The lowest π level of charges 3 and −2 at R = 2.8, by local energies

In atomic units and in the 3D continuum, one electron has h = −∇²/2 − 3/r₁ + 2/r₂, with the two centres fixed 2.8 apart. Bound its lowest energy E with angular momentum 1 about the axis.

Final and intermediate bounds are rounded outwards (lower ones down, upper ones up), with their coefficients and those of P rounded in the safe direction. Gaps come from the printed bounds.

1. One centre. Dropping 2/r₂ leaves an atom, whose lowest level here has n = 2: E ≥ −3²/8 = −1.125.

2. Separation. Put ξ = (r₁ + r₂)/2.8, η = (r₂ − r₁)/2.8, x = (1 − η)/2 and ψ = ρe^(iφ)·(ξ + c)^σ·e^(βη − pξ)P(x), with σ = 2.8/(2p) − 2. Then hψ/ψ + 2p²/2.8² = (GP/P − f)/(2r₁r₂), where y = 1/(ξ + c),
f = σ[2pc + σ + 3 − 2(p(c² − 1) + c(σ + 1))y + (σ − 1)(c² − 1)y²] and GP = x(1 − x)(4(p² − β²)P + 4βP′ − P″) + (1 − 2x)((4β − 14)P − 2P′).
By Barta's inequality, P > 0 and GP ≥ P·max f prove that h, at angular momentum 1, is at least −2p²/R², with R the distance between the centres. P comes from the power series, and a polynomial is nonnegative on [0, 1] if its coefficients' running sums are. Here ρ and φ are cylindrical coordinates.
At p = 1.52, σ = 2.8/3.04 − 2 ≈ −1.0789, and c = 1.02 gives f ≤ −5.418 − 0.041y + 0.091y² ≤ −5.415 for 0 < y ≤ 1/2.02.
With β = 2.2, P = 1 has GP + 5.415P = 0.215 + 0.2816x + 10.1184x², with running sums 0.215, 0.4966, 10.615.
So E ≥ −2·1.52²/2.8² = −722/1225 ≥ −0.58939.
At p = 1.423, σ = 2.8/2.846 − 2 ≈ −1.0162, and c = 1.004 gives f ≤ −4.9194 − 0.0097y + 0.0165y² ≤ −4.9194 for 0 < y ≤ 1/2.004.
With β = 2.2, P = 1 − 0.15x − 0.46x² has GP + 4.9194P = 0.0194 + 0.021806x + 0.1424026x² + 6.80268804x³ − 5.17973064x⁴, with running sums 0.0194, 0.041206, 0.1836086, 6.98629664, 1.806566.
So E ≥ −2·1.423²/2.8² ≥ −0.51657.
At p = 1.412, σ = 2.8/2.824 − 2 ≈ −1.0085, and c = 1.002 gives f ≤ −4.8621 − 0.0057y + 0.0082y² ≤ −4.8621 for 0 < y ≤ 1/2.002.
With β = 2.4, P = 1 + 0.23x − 0.51x² − 0.31x³ has GP + 4.8621P = 0.0021 + 0.029259x + 0.00839748x² + 1.80086676x³ + 3.1869952x⁴ − 4.67015744x⁵, with running sums 0.0021, 0.031359, 0.03975648, 1.84062324, 5.02761844, 0.357461.
So E ≥ −2·1.412²/2.8² ≥ −0.50861.
At p = 1.409, σ = 2.8/2.818 − 2 ≈ −1.0064, and c = 1.002 gives f ≤ −4.8480 − 0.0015y + 0.0081y² ≤ −4.8467 for 0 < y ≤ 1/2.002.
With β = 2, P = 1 − 0.577x − 0.387x² + 0.065x³ + 0.134x⁴ has GP + 4.8467P = 0.0007 + 0.0045781x + 0.005174552x² − 0.00815094x³ + 3.462845848x⁴ − 3.236062444x⁵ + 1.079889384x⁶, with running sums 0.0007, 0.0052781, 0.010452652, 0.002301712, 3.46514756, 0.229085116, 1.3089745.
So E ≥ −2·1.409²/2.8² ≥ −0.50645.
At p = 1.406, σ = 2.8/2.812 − 2 ≈ −1.0043, and c = 1.0011 gives f ≤ −4.83135 − 0.00236y + 0.00444y² ≤ −4.83135 for 0 < y ≤ 1/2.0011.
With β = 2, P = 1 − 0.5844x − 0.4038x² + 0.0381x³ + 0.0855x⁴ + 0.0332x⁵ has GP + 4.83135P = 0.00015 + 0.00030306x + 0.0003050364x² − 0.0006592386x³ + 0.0007357386x⁴ + 0.5236089256x⁵ − 0.5063540912x⁶ + 0.2686761792x⁷, with running sums 0.00015, 0.00045306, 0.0007580964, 0.0000988578, 0.0008345964, 0.524443522, 0.0180894308, 0.28676561.
So E ≥ −2·1.406²/2.8² ≥ −0.50430.

3. A trial state. Take ρe^(iφ)·e^(−1.74ξ)Y with Y = 1 + 3η + 4.7η² + 3η³. The volume element is (ξ² − η²)dξ dη. So for charges Z₁ and Z₂ and a decay rate w in ξ, ⟨h⟩ = 2⟨w²(ξ² − 1) + (1 − η²)Y′²/Y² − R(Z₁ + Z₂)ξ − R(Z₁ − Z₂)η⟩/(R²⟨ξ² − η²⟩), with separate averages over ξ and η. The prefactor is harmonic, so it only changes the weights. The weight (ξ² − 1)e^(−3.48ξ) on ξ > 1 gives ⟨ξ⟩ = 5323/3248 and ⟨ξ²⟩ ≈ 2.88374. Also
Y² = 1 + 6η + 18.4η² + 34.2η³ + 40.09η⁴ + 28.2η⁵ + 9η⁶ and (1 − η²)Y′² = 9 + 56.4η + 133.36η² + 112.8η³ − 61.36η⁴ − 169.2η⁵ − 81η⁶.
The weight (1 − η²)Y² has mean 9969/1750 on |η| < 1, and gives ⟨η⟩ = 19160/29907, ⟨η²⟩ ≈ 0.463310 and ⟨(1 − η²)Y′²/Y²⟩ = 92944/29907. So
⟨h⟩ ≈ 2(1.74²·1.88374 + 3.10777 − 2.8·1.63885 − 14·0.640653)/(2.8²(2.88374 − 0.463310)), and ⟨h⟩ ≤ −0.50030.

Result: −0.50430 ≤ E ≤ −0.5003. Relative to the trial state's total binding, 0.5003, the gaps are 125% (one centre), 17.8% (P of degree 0), 3.3% (P of degree 2), 1.7% (P of degree 3), 1.2% (P of degree 4) and 0.80% (P of degree 5). Numerical separation gives −0.50409 (uncertified), 0.00021 above the lower bound and 0.00379 below the upper. At p = 1.406, the best functions of ξ and η would have max f ≈ −4.831589 and min GP/P ≈ −4.829633 (uncertified), where the proof has −4.83135 for both.
With the centres' own energy −6/2.8, the total lies between −2.64716 and −2.64315, at least 1.51815 below the separated limit −9/8.

Second case. One electron has h = −∇²/2 − 3/r₁ + 2/r₂, with the two centres fixed 4.3 apart.

1. One centre. As in the last case.

2. Separation. Put ξ = (r₁ + r₂)/4.3, η = (r₂ − r₁)/4.3, x = (1 − η)/2 and ψ = ρe^(iφ)·(ξ + c)^σ·e^(βη − pξ)P(x), with σ = 4.3/(2p) − 2. Then hψ/ψ + 2p²/4.3² = (GP/P − f)/(2r₁r₂), where y = 1/(ξ + c),
f = σ[2pc + σ + 3 − 2(p(c² − 1) + c(σ + 1))y + (σ − 1)(c² − 1)y²] and GP = x(1 − x)(4(p² − β²)P + 4βP′ − P″) + (1 − 2x)((4β − 21.5)P − 2P′).
At p = 2.61, σ = 4.3/5.22 − 2 ≈ −1.1762, and c = 1.03 gives f ≤ −8.469 − 0.053y + 0.156y² ≤ −8.457 for 0 < y ≤ 1/2.03.
With β = 3.3, P = 1 has GP + 8.457P = 0.157 + 0.2884x + 16.3116x², with running sums 0.157, 0.4454, 16.757.
So E ≥ −2·2.61²/4.3² ≥ −0.73685.
At p = 2.55, σ = 4.3/5.1 − 2 ≈ −1.1569, and c = 1.03 gives f ≤ −8.209 − 0.014y + 0.152y² ≤ −8.179 for 0 < y ≤ 1/2.03.
With β = 3.8, P = 1 + 0.93x has GP + 8.179P = 0.019 + 0.45347x − 0.1955x² + 29.5275x³, with running sums 0.019, 0.47247, 0.27697, 29.80447.
So E ≥ −2·2.55²/4.3² = −2601/3698 ≥ −0.70336.
At p = 2.527, σ = 4.3/5.054 − 2 ≈ −1.1492, and c = 1.025 gives f ≤ −8.0801 − 0.0574y + 0.1251y² ≤ −8.0779 for 0 < y ≤ 1/2.025.
With β = 3.2, P = 1 − 0.312x − 0.511x² has GP + 8.0779P = 0.0019 + 0.0014112x + 0.918307308x² + 7.258199716x³ − 7.878129924x⁴, with running sums 0.0019, 0.0033112, 0.921618508, 8.179818224, 0.3016883.
So E ≥ −2·2.527²/4.3² ≥ −0.69073.
At p = 2.519, σ = 4.3/5.038 − 2 ≈ −1.1465, and c = 1.0243 gives f ≤ −8.0413 − 0.0599y + 0.1211y² ≤ −8.0413 for 0 < y ≤ 1/2.0243.
With β = 3.9, P = 1 + 1.07x − 0.066x² − 0.784x³ − 0.546x⁴ has GP + 8.0413P = 0.0013 + 0.000635x − 0.00062472x² − 0.000659584x³ + 2.371693408x⁴ + 19.188463672x⁵ − 19.360371576x⁶, with running sums 0.0013, 0.001935, 0.00131028, 0.000650696, 2.372344104, 21.560807776, 2.2004362.
So E ≥ −2·2.519²/4.3² ≥ −0.68636.

3. A trial state. Take ρe^(iφ)·e^(−2.96ξ)Y with Y = 1 + 3η + 7η² + 13η³ + 9η⁴. The weight (ξ² − 1)e^(−5.92ξ) on ξ > 1 gives ⟨ξ⟩ = 34879/25604 and ⟨ξ²⟩ ≈ 1.92044. Also
Y² = 1 + 6η + 23η² + 68η³ + 145η⁴ + 236η⁵ + 295η⁶ + 234η⁷ + 81η⁸ and (1 − η²)Y′² = 9 + 84η + 421η² + 1224η³ + 2099η⁴ + 1500η⁵ − 1233η⁶ − 2808η⁷ − 1296η⁸.
The weight (1 − η²)Y² has mean 79766/3465 on |η| < 1, and gives ⟨η⟩ = 29288/39883, ⟨η²⟩ ≈ 0.570937 and ⟨(1 − η²)Y′²/Y²⟩ ≈ 5.07163. So
⟨h⟩ ≈ 2(2.96²·0.92044 + 5.07163 − 4.3·1.36225 − 21.5·0.734348)/(4.3²(1.92044 − 0.570937)), and ⟨h⟩ ≤ −0.68210.

Result: −0.68636 ≤ E ≤ −0.6821. Relative to the trial state's total binding, 0.6821, the gaps are 64.9% (one centre), 8.0% (P of degree 0), 3.1% (P of degree 1), 1.3% (P of degree 2) and 0.62% (P of degree 4). Numerical separation gives −0.68522 (uncertified). At p = 2.519, the best functions of ξ and η would have max f ≈ −8.04484 and min GP/P ≈ −8.03082 (uncertified), where the proof has −8.0413 for both.
With the centres' own energy −6/4.3, the total lies between −2.08171 and −2.07744, at least 0.95244 below the separated limit −9/8.